Two-electron density-matrix bounds for triplet ReN, (12e, 10o)

The bond length is set to 1.64 Å. H is the Coulomb Hamiltonian of 12 electrons in the 10 natural orbitals of a ³A₂ CASSCF/def2-SVP (core potential on Re) solution, with 5 inner orbitals (3 a₁, 1 b₁, 1 b₂) kept full. This finite model is defined by its integrals in double precision, and its lower bounds say nothing about the continuum.

Orbitals (C2v labels; main atomic weights):
1 (a₁): σ on Re; Re 6s 65%, Re 5d 9%, non-valence 17%
2 (a₁): mainly s (σ); N 2s 77%, Re 5d 13%
3 (a₁): σ; N 2p 61%, Re 5d 35%
4 (b₁), 5 (b₂): π; N 2p 53%, Re 5d 46%
6 (a₁), 7 (a₂): Re 5dδ
8 (b₁), 9 (b₂): π*; Re 5d 52%, N 2p 46%
10 (a₁): σ*; Re 5d 38%, N 2p 34%

The determinant Φ with occupations |2222211000⟩ and unpaired spins up lies at −131.7989 hartree. E is H's lowest triplet eigenvalue, in millihartree (mEh) from there, and −E will be called the correlation energy. How closely does each positivity condition bound E, and what does it forbid?

Energy bounds are rounded outwards (lower ones down, upper ones up). The gaps and percentages that follow come from the printed numbers, and are rounded down where marked ≥.

⟨H⟩ is linear in the one- and two-electron density matrices (the moments), so its minimum under conditions that every state obeys is a lower bound, here certified in interval arithmetic. The minimizing moments are called the optimum. With annihilators a, occupations n = a†a and their total N, ⟨B†B⟩ ≥ 0 for any linear combination B of monomials aa (D), a†a† (Q) or a†a (G). For aaa (T1) or a†aa (T2), the three-electron terms cancel in ⟨B†B + BB†⟩ ≥ 0. T2′ is ⟨B†B + CC†⟩ ≥ 0, where C is of type a†aa and B adds single annihilators to it. The moments are averaged over the triplet (Ψ's below, too), and obey the sum rules ⟨S²⟩ = 2 and ⟨X(N − 12)⟩ = 0 for X = 1 or a†a. So the 12 electrons form 20 singlet and 46 triplet pairs, and the 8 holes 9 and 19. The 755 distinct moments fill blocks of these sizes.
operators | A₁ | A₂ | B₁ | B₂
D, Q, spin 0 | 22 | 9 | 12 | 12
D, Q, spin 1 | 12 | 9 | 12 | 12
G, spin 0 | 34 | 18 | 24 | 24
G, spin 1 | 34 | 18 | 24 | 24
T1, spin 1/2 | 93 | 73 | 82 | 82
T1, spin 3/2 | 24 | 32 | 32 | 32
T2, spin 1/2 | 284 | 220 | 248 | 248
T2, spin 3/2 | 117 | 105 | 114 | 114

H couples Φ by V = 260 mEh to a function with occupations |2221111110⟩ that lies Δ = 998 above it, so those two alone reach about Δ/2 − √(V² + Δ²/4) = −64. Full CI (5,196 ³A₂ functions) gives a state Ψ with the leading weights |2222211000⟩ 0.865, |2221111110⟩ 0.020, |2220211200⟩ 0.018, |2222011020⟩ 0.018, |2211211101⟩ 0.015, |2212111011⟩ 0.015 and occupations 1.996, 1.993, 1.939, 1.903, 1.903, 1.000, 1.000, 0.100, 0.100, 0.063. Ψ proves E ≤ −186.41 and is numerically exact, so a lower bound's gap to that is its own slack. Among cheaper upper bounds, CISD (214 functions) gives −163, CISDT (1,119 functions) gives −167.6 and CISDTQ (2,925 functions) gives −185.15, with excitations counted by orbital occupations.

In the ladder, Pauli caps each spin orbital at one electron. An eigenvalue is the least value of a condition's mean square over B with coefficients of norm 1, and the last column has those below −10⁻⁵ of the next two conditions, at each optimum.
conditions | E ≥ | gap | gap over −E | seconds | eigenvalues
D | −8313 | 8126.59 | 4360% | 0.3 | Q −4.8, G −21
D+Pauli | −7434 | 7247.59 | 3888% | 0.3 | Q −1.0, G −8.6
DQ | −1872 | 1685.59 | 904% | 0.4 | G −2.6, T1 −0.48
DG | −248.5 | 62.09 | 33% | 0.6 | Q −0.14, T1 −0.13
DQG | −213.9 | 27.49 | 15% | 0.7 | T1 −0.023, T2 −0.029
DQG+T1 | −204.49 | 18.08 | 9.7% | 1.9 | T2 −0.011, T2′ −0.016
DQG+T2 | −194.18 | 7.77 | 4.2% | 11 | T1 −0.00081, T2′ −0.0051
DQG+T1+T2 | −194.17 | 7.76 | 4.2% | 12 | T2′ −0.0050
DQG+T1+T2′ | −189.33 | 2.92 | 1.6% | 13 | –

D alone lets orbital 2 [mainly s (σ)] hold 4.30 electrons, and Pauli closes 11% of the D gap.

The D+Pauli optimum violates Q, for example on orbital 2 [mainly s (σ)]. For B = a†₂↑a†₂↓, B†B = (1−n₂↑)(1−n₂↓) = 1 − n₂↑ − n₂↓ + n₂↑n₂↓ has the mean 0.003 in Ψ, but −0.958 in that optimum. In all, Q closes 77% of the D+Pauli gap. Imposing this inequality alone gives E ≥ −7414, or 0.4% of the gain from Q.

The DQ optimum violates G, for example on orbitals 3 [σ], 7 [Re 5dδ] and 10 [σ*]. Take B₁ = a†₁₀↑a₇↓ and B₂ = a†₃↑a₇↓.
rounded mean of | Ψ | DQ
B₁†B₁ = n₇↓(1−n₁₀↑) = n₇↓ − n₇↓n₁₀↑ | 0.484 | −0.005
B₂†B₂ = (1−n₃↑)n₇↓ = n₇↓ − n₃↑n₇↓ | 0.015 | −0.023
B₁†B₂ = −n₇↓a†₃↑a₁₀↑ | 0.009 | 0.501
The last column's −0.023 for B₂ is already impossible, and the cross term makes it worse. For B = B₁ − B₂, ⟨B†B⟩ = −0.005 − 0.023 − 2×0.501 = −1.030, against 0.481 in Ψ. In all, G closes 98% of the DQ gap. Imposing this 2×2 block alone gains next to nothing. All of G on these 3 orbitals gives E ≥ −1867, or 0.3% of the gain from G.

The DG optimum violates Q, for example on orbitals 1 [σ on Re] and 6 [Re 5dδ]. Take B₁ = a†₆↑a†₆↓ and B₂ = a†₁↑a†₁↓.
rounded mean of | Ψ | DG
B₁†B₁ = (1−n₆↑)(1−n₆↓) = 1 − n₆↑ − n₆↓ + n₆↑n₆↓ | 0.001 | 0.009
B₂†B₂ = (1−n₁↑)(1−n₁↓) = 1 − n₁↑ − n₁↓ + n₁↑n₁↓ | 0.001 | 0.008
B₁†B₂ = a₆↓a₆↑a†₁↑a†₁↓ = a†₁↑a†₁↓a₆↓a₆↑ | 0.000 | −0.049
In the last column the cross term's size exceeds the Cauchy–Schwarz limit √(0.009×0.008) = 0.008. For B = B₁ + B₂, ⟨B†B⟩ = 0.009 + 0.008 − 2×0.049 = −0.081, against 0.002 in Ψ. In all, Q closes 56% of the DG gap. Imposing this 2×2 block alone gives E ≥ −248.1, or 1.2% of the gain from Q. All of Q on these 2 orbitals gives E ≥ −248.1, or 1.2% of that gain.

The DQG optimum violates T1, for example on orbitals 4 [π] and 8 [π*]. For B = a₈↑a₄↓a₄↑ (braces are anticommutators), {B†, B} = n₄↑n₄↓n₈↑ + (1−n₄↑)(1−n₄↓)(1−n₈↑) = 1 − n₄↑ − n₄↓ − n₈↑ + n₄↑n₄↓ + n₄↑n₈↑ + n₄↓n₈↑ has the mean 0.0030 in Ψ, but −0.0019 in that optimum. In all, T1 closes 34% of the DQG gap. Imposing this inequality alone gains next to nothing. All of T1 on these 2 orbitals gains next to nothing.

The DQG optimum violates T2, for example on orbitals 4 [π], 6 [Re 5dδ] and 8 [π*]. Take B₁ = a†₆↓a₄↓a₄↑ and B₂ = a†₆↑a₈↑a₄↑.
rounded mean of | Ψ | DQG
{B₁†, B₁} = n₄↑n₄↓(1−n₆↓) + (1−n₄↑)(1−n₄↓)n₆↓ = n₆↓ + n₄↑n₄↓ − n₄↑n₆↓ − n₄↓n₆↓ | 0.4744 | 0.4707
{B₂†, B₂} = n₄↑(1−n₆↑)n₈↑ + (1−n₄↑)n₆↑(1−n₈↑) | 0.0092 | 0.0048
{B₁†, B₂} = [n₄↑ + (1−n₄↑)]a†₄↓a†₆↑a₈↑a₆↓ = a†₄↓a†₆↑a₈↑a₆↓ | −0.0403 | −0.0615
In the last column the cross term's size exceeds the Cauchy–Schwarz limit √(0.4707×0.0048) = 0.0475. For B = B₁ + 6B₂, ⟨B†B + BB†⟩ = 0.4707 + 36×0.0048 − 12×0.0615 = −0.0945, against 0.3220 in Ψ. In all, T2 closes 72% of the DQG gap. Imposing this 2×2 block alone gains next to nothing. All of T2 on these 3 orbitals gains next to nothing.

The DQG+T1 optimum violates T2, for example on orbitals 3 [σ] and 6, 7 [Re 5dδ]. Take B₁ = a†₃↓a₇↓a₇↑ and B₂ = a†₃↓a₆↓a₆↑.
rounded mean of | Ψ | DQG+T1
{B₁†, B₁} = (1−n₃↓)n₇↑n₇↓ + n₃↓(1−n₇↑)(1−n₇↓) = n₃↓ − n₃↓n₇↑ − n₃↓n₇↓ + n₇↑n₇↓ | 0.0008 | −0.0002
{B₂†, B₂} = (1−n₃↓)n₆↑n₆↓ + n₃↓(1−n₆↑)(1−n₆↓) | 0.0008 | −0.0002
{B₁†, B₂} = [(1−n₃↓) + n₃↓]a†₇↑a†₇↓a₆↓a₆↑ = a†₇↑a†₇↓a₆↓a₆↑ | 0.0002 | 0.0010
The last column's −0.0002 for B₁ is already impossible, and the cross term makes it worse. For B = B₁ − B₂, ⟨B†B + BB†⟩ = −0.0002 − 0.0002 − 2×0.0010 = −0.0024, against 0.0012 in Ψ. In all, T2 closes 57% of the DQG+T1 gap. Imposing this 2×2 block alone gives E ≥ −204.46, or 0.3% of the gain from T2. All of T2 on these 3 orbitals gives E ≥ −204.46, or 0.3% of that gain.

T2′ closes 62% of the DQG+T1+T2 gap. Its eigenvalue −0.0050 at that optimum belongs to B = 0.68 a₈↑ + 0.48 a₄↑ − 0.12 n₈↑a₄↑ + 0.11 a†₄↓a₈↓a₄↑ + 0.11 a†₈↓a₄↓a₄↑ + …

The optima's moments, here and above, are uncertified. In this selection, n with no arrow counts both spins, and S is an orbital's spin.
rounded mean of | Ψ | DQG+T1+T2′ | DQG+T1 | DQG | DQ
n₁ | 1.996 | 1.996 | 1.991 | 1.988 | 1.981
n₂ | 1.993 | 1.993 | 1.986 | 1.987 | 1.171
n₃ | 1.939 | 1.937 | 1.922 | 1.927 | 1.252
n₄, n₅ | 1.903 | 1.898 | 1.892 | 1.883 | 1.394
n₆, n₇ | 1.000 | 1.001 | 1.005 | 1.013 | 1.016
n₈, n₉ | 0.100 | 0.106 | 0.118 | 0.119 | 1.087
n₁₀ | 0.063 | 0.065 | 0.070 | 0.068 | 0.601
a†₈↑a†₈↓a₄↓a₄↑ | −0.139 | −0.141 | −0.153 | −0.160 | −0.145
a†₁₀↑a†₁₀↓a₃↓a₃↑ | −0.097 | −0.100 | −0.109 | −0.110 | −0.207
a†₈↑a†₈↓a₂↓a₂↑ | −0.031 | −0.031 | −0.043 | −0.041 | −0.004
S₆·S₇ | 0.249 | 0.249 | 0.248 | 0.241 | 0.000
S₃·S₁₀ | −0.023 | −0.022 | −0.024 | −0.026 | 0.110

So −189.33 ≤ E ≤ −186.41. CISD provably holds at least 163/213.9 ≥ 76.2% of the correlation energy by DQG, and 163/189.33 ≥ 86.0% by DQG+T1+T2′.